An organic radical with 7 nuclei, in a field

An electron spin 1/2 has H = 200 Sᶻ + Σ A S·I (model values, MHz) with 6 × ¹H (I = 1/2, A = 20) and 1 × ¹⁴N (I = 1, A = 15). Bound the lowest energy E at M = Sᶻ + Σ Iᶻ = −3/2 and −1/2.

Bounds are rounded outwards (lower ones down, upper ones up), and the pieces' minima and the coefficients in Hψ/ψ are rounded down. Gains and percentages come from the printed bounds.

A star of bonds has no sign problem, so by Perron–Frobenius each group's total spin K is maximal in the lowest state, K = (3, 1). Give each a piece A S·K + βSᶻ − μm, with m = Sᶻ + Kᶻ. These sum to H − μM if Σβ = 200 + μ, and then E ≥ μM + the sum of their minima. Their lower Breit–Rabi levels are −A/4 − μm − ½√(A²(K+½)² + 2Aβm + β²), or AK/2 ± β/2 − μm in the stretched states m = ±(K+½). With μ = 0, β = (129, 71) gives E ≥ −97.792 − 44.408 = −142.2 at every M.

Barta's bound is E ≥ min Hψ/ψ for any ψ > 0, with the off-diagonal elements made negative. View a group as 2K qubits with n up, and take ψ = Π zⁿ. To the diagonal energy, flip-flops add −Σ|A|z(2K − n)/2 with the electron up, and −Σ|A|n/(2z) with it down.

M = −3/2. The basis state Sᶻ = −1/2, Kᶻ = (0, −1) gives E ≤ −(200 − 15×1)/2 = −92.5. With μ = −10.2 the minima are:
  A = 20, β = 143.8, at m = −1/2: −5 − 5.1 − ½√(70² − 2876 + 143.8²) ≥ −85.437
  A = 15, β = 46, at m = −1/2: −3.75 − 5.1 − ½√(22.5² − 690 + 46²) ≥ −30.829
So E ≥ −85.437 − 30.829 + 15.3 = −100.966. With z = (3, 1.3), Hψ/ψ is at least:
  electron up, Σn = 2: −137 + 40n₁ + 17.25n₂, least at (0, 2): −102.5
  electron down, Σn = 3: −62.5 − 13.334n₁ − 13.27n₂, least at (3, 0): −102.502
So E ≥ −102.502 by Barta. Diagonalizing 6 states certifies [−100.1858, −100.1857], with ⟨Kᶻ⟩ ≈ (−0.30, −0.75).

M = −1/2. The basis state Sᶻ = −1/2, Kᶻ = (1, −1) gives E ≤ −(200 + 20×1 − 15×1)/2 = −102.5. With μ = −9 the minima are:
  A = 20, β = 143, at m = −1/2: −5 − 4.5 − ½√(70² − 2860 + 143²) ≥ −84.482
  A = 15, β = 48, at m = −1/2: −3.75 − 4.5 − ½√(22.5² − 720 + 48²) ≥ −31.110
So E ≥ −84.482 − 31.110 + 4.5 = −111.092. With z = (4, 1.5), Hψ/ψ is at least:
  electron up, Σn = 3: −200 + 50n₁ + 18.75n₂, least at (1, 2): −112.5
  electron down, Σn = 4: −62.5 − 12.5n₁ − 12.5n₂, least at (4, 0): −112.5
So E ≥ −112.5 by Barta. Diagonalizing 6 states certifies [−109.6972, −109.6971], with ⟨Kᶻ⟩ ≈ (0.60, −0.63).

Each bound's distance from the upper end of E's enclosure, relative to that end's gain below the basis state. The last two bounds optimize a log ψ that is quadratic in the n's:
M | gain | pieces | Barta | quadratic, lower | quadratic, upper
−3/2 | 7.6857 | 10% | 30% | −100.1866 (0.012%) | −100.1857 (<0.01%)
−1/2 | 7.1971 | 19% | 39% | −109.7024 (0.074%) | −109.6970 (<0.01%)